A strict-correlation bound on the ground state of three electrons hopping on 6 sites of a diamond lattice

A finite lattice model has three spin-polarized electrons, at most one per site. With coordinates in units of 1/√3, the sites are A (0,2,0), B (3,1,1), C (1,3,1), D (4,0,2), E (2,2,2), F (3,3,3). The softened Coulomb pair energy 180/(r + 1) is rounded to w = 90, 68, 62, 51, 47 at squared distances r² = 1, 8/3, 11/3, 19/3, 8. With n_i counting the particles on site i, the Hamiltonian is Ĥ = T + W, where W is the total repulsion and T hops with amplitude −t = −30 along the bonds AC, BD, BE, CE, EF. E₀ is its lowest eigenvalue.

Bounds are rounded outwards (lower ones down, upper ones up). Gaps come from the printed numbers.

The pair energies are
   B  C  D  E  F
A 62 90 47 68 51
B    68 90 90 68
C       51 90 68
D          68 62
E             90

Upper bounds. Without hopping, the best configuration (list of occupied sites) is ADF, with repulsion 47 + 51 + 62 = 160, so E₀ ≤ 160. A trial vector from diagonalizing 20 states gives E₀ ≤ 89.81, with ⟨n⟩ = A 0.67, B 0.33, C 0.35, D 0.68, E 0.35, F 0.62. Gaps are relative to the 70.19 that hopping gains.

Lower bounds. For any potential u, Ĥ = (T + Σ u_i n_i) + (W − Σ u_i n_i). The first part describes free fermions, and is at least the sum of its lowest filled levels, which are rounded down here. The second is classical, and is at least its minimum over the 20 configurations.
1. Take u = 0. The filled levels sum to −57.96 − 30.00 − 15.53 = −103.49. The classical minimum is 160, at ADF. So E₀ ≥ 56.51 (gap 47%).
2. Take the mean field of the trial occupations, Σ_{j≠i} w_ij ⟨n_j⟩, rounded and shifted: u = (0, 61, 52, 2, 70, 15). The filled levels sum to −18.98 − 11.79 + 1.62 = −29.15. The classical minimum is 248 − 183 = 65, at BCE. So E₀ ≥ 35.85 (gap 77%).
3. Maximize over u, which is Kohn–Sham theory with the strictly correlated functional, and round: u = (0, 23, 23, 0, 25, 0). The filled levels sum to −40.61 − 20.63 − 11.55 = −72.79. The classical minimum is 181 − 23 = 158, at ABF (tied with ADE, BCF and CDF). So E₀ ≥ 85.21 (gap 6.6%).

Before u is rounded, mixtures of the free ground states and of the classical minima share one density, A 0.64, B 0.36, C 0.36, D 0.64, E 0.38, F 0.62 (uncertified). The determinant of the filled levels is itself a trial state, with energy at most 90.8. The gap of 4.60 has two sources: the trial vector lies 0.75 above step 3's sum of levels and 3.85 above its classical minimum. Eight of the vector's likeliest configurations are
configuration | repulsion W | Σu | W − Σu above its minimum | probability
ADF | 47 + 51 + 62 = 160 | 0 | 2 | 0.241
ADE | 47 + 68 + 68 = 183 | 25 | 0 | 0.170
CDF | 51 + 68 + 62 = 181 | 23 | 0 | 0.138
ABF | 62 + 51 + 68 = 181 | 23 | 0 | 0.134
BCF | 68 + 68 + 68 = 204 | 46 | 0 | 0.073
CDE | 51 + 90 + 68 = 209 | 48 | 3 | 0.068
ABE | 62 + 68 + 90 = 220 | 48 | 14 | 0.055
ACD | 90 + 47 + 51 = 188 | 23 | 7 | 0.024

Changing the hopping, with u optimized anew and each gap relative to that hopping's gain:
t | E₀ ≥, with u = 0 | E₀ ≥, best u | E₀ ≤ | gap
2 | 153.1 | 159.44398 | 159.44796 | 0.72%
5 | 142.7 | 156.510 | 156.640 | 3.9%
20 | 91.0 | 117.53 | 120.93 | 8.7%
30 | 56.5 | 85.21 | 89.81 | 6.6%
50 | −12.5 | 18.13 | 23.80 | 4.2%
200 | −529.9 | −497.13 | −489.99 | 1.1%